Intermediate Hamiltonians for the sech well

In the continuum in three dimensions, H = −∇² + V(r) (ħ = 1, mass ½), with V(r) = −30 sech(r). Bound the lowest level E with ℓ = 0 and with ℓ = 1, by splitting off a solvable Coulomb Hamiltonian H₀ and projecting the rest on N functions. Errors, in brackets, are relative to the binding energy.

Bounds are rounded outwards (lower ones down, upper ones up), and the Sturmians' κ and Z in the safe direction. Errors come from the printed numbers.

Write H = H₀ + W with W > 0. By Cauchy–Schwarz, W ≥ Σ|i⟩(B⁻¹)ᵢⱼ⟨j| for any N functions, where Bᵢⱼ = ⟨i|1/W|j⟩. Bazley takes H₀'s lowest eigenstates, so the levels are bounded below by those of an N×N matrix, but capped at the first level of H₀ that is left out. Ritz's upper bound uses ⟨i|W|j⟩ in place of B⁻¹. Integrals and eigenvalues are enclosed in interval arithmetic, and errors are measured from the middle of a validated node count's interval. The tables give that matrix's lowest eigenvalue, the cap, and the resulting bounds.

For ℓ = 0, −19.8400965 < E < −19.8400964, and the next level is between −9.963 and −9.962. The base potential −21/r leaves W = 21/r − 30 sech(r). H₀'s levels begin −441/4, −441/16 and −49/4, and its first two reduced radial functions are r e^(−21r/2) and (1 − 21r/4)r e^(−21r/4). In the first, ⟨1/W⟩ ≈ 0.00957204, whose inverse 104.471 replaces ⟨W⟩ ≈ 190.897. For N = 2, with normalized functions, B ≈ [[0.009572039, −0.007056420], [−0.007056420, 0.1531146]] and B⁻¹ ≈ [[108.145, 4.98396], [4.98396, 6.76075]].
N | matrix's lowest | cap | lower | Ritz | lower, next level
1 | −5.78 | −441/16 | −27.6 (39%) | 81 (508%) | −27.6 (177%)
2 | −22.05 | −49/4 | −22.1 (11%) | −18.92 (4.6%) | −12.25 (23%)
3 | −21.08 | −441/64 | −21.1 (6.4%) | −19.50 (1.7%) | −10.61 (6.5%)
4 | −20.792 | −4.41 | −20.80 (4.8%) | −19.59 (1.3%) | −10.61 (6.5%)
6 | −20.628 | −9/4 | −20.63 (4.0%) | −19.63 (1.1%) | −10.60 (6.4%)
The cap sets the lower bound on E at N = 1.

The deeper base −61/r, tuned for N = 6, has the levels −930.25, −3721/16 and −3721/36. In its lowest state, ⟨1/W⟩ ≈ 0.000833220, whose inverse 1200.16 replaces ⟨W⟩ ≈ 1830.55. For N = 2, with normalized functions, B ≈ [[0.000833220, −0.000327958], [−0.000327958, 0.00362488]] and B⁻¹ ≈ [[1244.48, 112.593], [112.593, 286.058]].
N | matrix's lowest | cap | lower | Ritz | lower, next level
1 | 269.9 | −3721/16 | −233 (1070%) | 901 (4640%) | −233 (2240%)
2 | 11.60 | −3721/36 | −103.4 (421%) | 28.9 (246%) | −103.4 (938%)
3 | −16.09 | −3721/64 | −58.2 (193%) | −13.4 (32%) | −58.2 (484%)
4 | −19.7985 | −37.21 | −37.3 (88%) | −19.52 (1.6%) | −37.3 (274%)
6 | −19.9133 | −3721/196 | −19.914 (0.37%) | −19.793 (0.24%) | −18.99 (91%)
The cap sets the lower bound on E at N = 1, 2, 3 and 4.

Bound Coulomb states are not complete, but the Sturmians Sₙ, which are r e^(−κr) times Laguerre polynomials orthonormal in the weight 1/r, are. With a base −Z/r, they make H₀ + κ² diagonal, with entries 2κ(n + 1) − Z for n = 0, 1, …. Projecting W on Sₙ/r then proves E ≥ −κ² if that diagonal plus B⁻¹ is positive, and no omitted entry is negative. Any Z ≥ 20 keeps W positive, and Z is taken about as large as the omitted entries allow. The Ritz column uses its own κ, at which −κ² is its result. For N = 1, κ = 5.25 and Z = 21 give the entries −10.5 and 0, and B⁻¹ ≈ 14.2936 lifts the first to 3.8. For N = 2, κ = 4.4566 and Z = 26.7 give the entries −17.7868, −8.8736 and 0.0396. Then B ≈ [[0.05148095, −0.01343206], [−0.01343206, 0.07462633]], and the sum [[2.59503, 3.66854], [3.66854, 5.18680]] has determinant 0.0017.
N | κ | Z | lower | Sturmian Ritz | time
1 | 5.25 | 21 | −27.6 (39%) | −13.6 (31%) | 0.2 s
2 | 4.4566 | 26.7 | −19.862 (0.11%) | −19.11 (3.7%) | 0.4 s
3 | 4.45477 | 35 | −19.8450 (0.025%) | −19.829 (0.056%) | 0.7 s
4 | 4.454267 | 44 | −19.84050 (0.0020%) | −19.8300 (0.051%) | 0.9 s
6 | 4.45422329 | 62 | −19.8401052 (0.000044%) | −19.83998 (0.00059%) | 1.5 s
From below, two Sturmians beat the best result with six bound states.

For ℓ = 1, −14.0483482 < E < −14.0483481, and the next level is between −6.210 and −6.209. With the base −21/r, H₀'s levels begin −441/16, −49/4 and −441/64, and its first two reduced radial functions are r²e^(−21r/4) and (1 − 7r/4)r²e^(−7r/2). In the first, ⟨1/W⟩ ≈ 0.0996742, whose inverse 10.0327 replaces ⟨W⟩ ≈ 28.5425. For N = 2, with normalized functions, B ≈ [[0.0996742, −0.131508], [−0.131508, 0.658506]] and B⁻¹ ≈ [[13.6219, 2.72038], [2.72038, 2.06187]].
N | matrix's lowest | cap | lower | Ritz | lower, next level
1 | −17.53 | −49/4 | −17.6 (25%) | 1.0 (107%) | −12.25 (97%)
2 | −15.37 | −441/64 | −15.4 (9.6%) | −13.65 (2.8%) | −8.76 (41%)
3 | −14.777 | −4.41 | −14.78 (5.2%) | −13.85 (1.4%) | −8.58 (38%)
4 | −14.583 | −49/16 | −14.59 (3.9%) | −13.90 (1.1%) | −8.37 (35%)
6 | −14.452 | −441/256 | −14.46 (2.9%) | −13.94 (0.77%) | −8.13 (31%)

The deeper base −58/r, tuned for N = 6, has the levels −841/4, −841/9 and −841/16. In its lowest state, ⟨1/W⟩ ≈ 0.00332293, whose inverse 300.939 replaces ⟨W⟩ ≈ 391.021. For N = 2, with normalized functions, B ≈ [[0.00332293, −0.00136136], [−0.00136136, 0.00959276]] and B⁻¹ ≈ [[319.516, 45.3443], [45.3443, 110.680]].
N | matrix's lowest | cap | lower | Ritz | lower, next level
1 | 90.7 | −841/9 | −93.5 (566%) | 181 (1390%) | −93.5 (1410%)
2 | −1.35 | −841/16 | −52.6 (274%) | 5.8 (141%) | −52.6 (747%)
3 | −13.176 | −33.64 | −33.7 (140%) | −12.4 (12%) | −33.7 (443%)
4 | −14.048826 | −841/36 | −23.4 (67%) | −14.0466 (0.012%) | −23.4 (277%)
6 | −14.048935 | −841/64 | −14.04894 (0.0042%) | −14.0471 (0.0089%) | −13.15 (112%)
The cap sets the lower bound on E at N = 1, 2, 3 and 4.

With Sturmians, the entries are 2κ(n + 2) − Z. For N = 1, κ = 3.773 and Z = 22.5 give the entries −7.408 and 0.138, and B⁻¹ ≈ 7.41379 lifts the first to 0.0058. For N = 2, κ = 3.7525 and Z = 30 give the entries −14.99, −7.485 and 0.02. Then B ≈ [[0.0624321, −0.0160400], [−0.0160400, 0.0734672]], and the sum [[1.97925, 3.70488], [3.70488, 6.93540]] has determinant 0.00075.
N | κ | Z | lower | Sturmian Ritz | time
1 | 3.773 | 22.5 | −14.24 (1.4%) | −11.5 (18%) | 0.1 s
2 | 3.7525 | 30 | −14.082 (0.24%) | −13.983 (0.47%) | 0.3 s
3 | 3.74853 | 37 | −14.0515 (0.022%) | −13.987 (0.44%) | 0.5 s
4 | 3.748184 | 44 | −14.04889 (0.0039%) | −14.0446 (0.027%) | 0.9 s
6 | 3.7481153 | 59 | −14.048369 (0.00015%) | −14.04784 (0.0036%) | 1.7 s
From below, four Sturmians beat the best result with six bound states.